Bounds on the spread of a π₁ hole in CH₂CHNNCHCH₂

C₄H₆N₂ is the planar all-trans zigzag CH₂–CH–N–N–CH–CH₂, numbered 1 to 6 in that order. Its chain bonds lie in the yz plane at ±30° to +y, with the even atoms towards +z, and all its angles are 120°. Its bonds, and their symmetric copies, are C1–C2 = 1.34, C2–N3 = 1.39, N3–N4 = 1.25 and C–H = 1.09 Å. Ĥ is the Coulomb Hamiltonian of 6 π electrons (38 more are frozen) in 6 orbitals: π₁² π₂² π₃² of Hartree–Fock (RHF) in cc-pVDZ, and the 3 virtual π combinations closest to the STO-3G space. Its rounded integrals define a finite-basis problem, not the continuum one. Energies are in eV, with totals counted from E(RHF) = −263.782 Eh. The Fock levels are π₁ −15.30 (38% each on N3 and N4), π₂ −11.31 (27% each on C2 and C5), π₃ −9.01 (26% each on C1 and C6), π₄ 3.65 (26% each on N3 and N4), π₅ 8.12 (26% each on C2 and C5) and π₆ 10.14 (20% each on N3 and N4). Percentages are uncertified weights of orbitals on atoms and, below, of vectors in excitations i → a of the RHF determinant (only the largest are listed).

ψ is the lowest of 92 ¹Ag states (in C₂h). An electron is suddenly removed from π₁. Bound the probability F(t) that the ion is left less than t above ψ, from k Lanczos steps on the normalized hole state. Their diagonal and off-diagonal elements a_k and b_k are fixed by its first 2k energy moments (ψ comes from an untimed, verified diagonalization). Bounds are rounded outwards. Widths are taken from the printed bounds; other table entries, intermediate steps and diagnostics use unrounded values.

The π₁ spin orbital has occupation 0.9665, and its hole spreads over 105 ²Au states with mean a₁ = 16.079, against Koopmans' 15.30. The variance, b₁² = 3.074², is 46% π₁ π₂ → π₄, 25% π₁ π₃ → π₅ and 11% π₂ π₃ → π₄. By Cantelli, F(12) ≤ 3.074²/(3.074² + 4.079²) ≈ 0.363 and F(24) ≥ 7.921²/(3.074² + 7.921²) ≈ 0.869.

With a₂ = 24.545 and b₂ = 7.708, the orthonormal polynomials at t = 18 are p₁ = 1.921/3.074 = 0.6249 and p₂ = (−6.545×0.6249 − 3.074)/7.708 = −0.9294. So a line at 18 can hold at most 1/(1 + 0.6249² + 0.9294²) ≈ 0.444. It does so when the Lanczos matrix is extended to 3×3 with the diagonal element 18 − 7.708×0.6249/(−0.9294) ≈ 23.2, which gives the rounded weights 0.5357 at 13.9, 0.4435 at 18 and 0.0207 at 31.9. By the Chebyshev–Markov–Stieltjes inequalities, its weight below t, without and with that line, encloses the true one: F(18) is in [0.535, 0.980]. No gap is needed.

The chain goes on with (a, b) = (32.4, 8.8), (38.0, 12.3), …, and 32 steps take 2 ms. The table bounds F(t), and its last row the most that any cell of a fine partition of the energy axis can hold:
t | k = 1 | k = 2 | k = 4 | k = 8 | k = 16 | k = 32
12 | [0, 0.363] | [0, 0.171] | [0, 0.027] | [0, 0.009] | [0, 0.001] | [0, 0.001]
14 | [0, 0.687] | [0, 0.577] | [0, 0.424] | [0, 0.320] | [0, 0.003] | [0, 0.001]
15 | [0, 0.891] | [0, 0.890] | [0.098, 0.814] | [0.269, 0.771] | [0.701, 0.707] | [0.704, 0.705]
16 | [0, 1] | [0.082, 0.962] | [0.469, 0.846] | [0.595, 0.792] | [0.704, 0.709] | [0.704, 0.705]
17 | [0.082, 1] | [0.335, 0.973] | [0.608, 0.879] | [0.669, 0.822] | [0.705, 0.724] | [0.709, 0.710]
18 | [0.280, 1] | [0.535, 0.980] | [0.670, 0.919] | [0.700, 0.872] | [0.708, 0.854] | [0.709, 0.725]
20 | [0.619, 1] | [0.736, 0.990] | [0.747, 0.986] | [0.767, 0.979] | [0.840, 0.916] | [0.852, 0.859]
24 | [0.869, 1] | [0.874, 1] | [0.933, 0.995] | [0.952, 0.990] | [0.976, 0.982] | [0.979, 0.981]
any one line | ≤ 1 | ≤ 0.95 | ≤ 0.79 | ≤ 0.75 | ≤ 0.71 | ≤ 0.71

Diagonalization (uncertified) finds the main lines 0.70 at 14.44 (68% π₁ hole), 0.14 at 18.01 (49% π₂ π₃ → π₄), 0.056 at 20.36 (28% π₁ π₂ → π₄) and 0.065 at 21.05 (18% π₁ π₂ → π₄). By k = 32, at least 29% of the π₁ hole is provably outside its strongest line.

For each hole, the same bounds on F at a window's two ends bound the weight in it:
hole | occupation | a₁ | b₁ | k | heaviest Ritz line | window | weight in it
π₁ | 0.967 | 16.08 | 3.07 | 32 | 0.704 at 14.44 | 12 to 16 | [0.704, 0.705]
π₂ | 0.966 | 11.98 | 2.31 | 32 | 0.914 at 11.44 | 9 to 13 | [0.913, 0.914]
π₃ | 0.944 | 10.05 | 2.31 | 32 | 0.955 at 9.60 | 8 to 12 | [0.955, 0.956]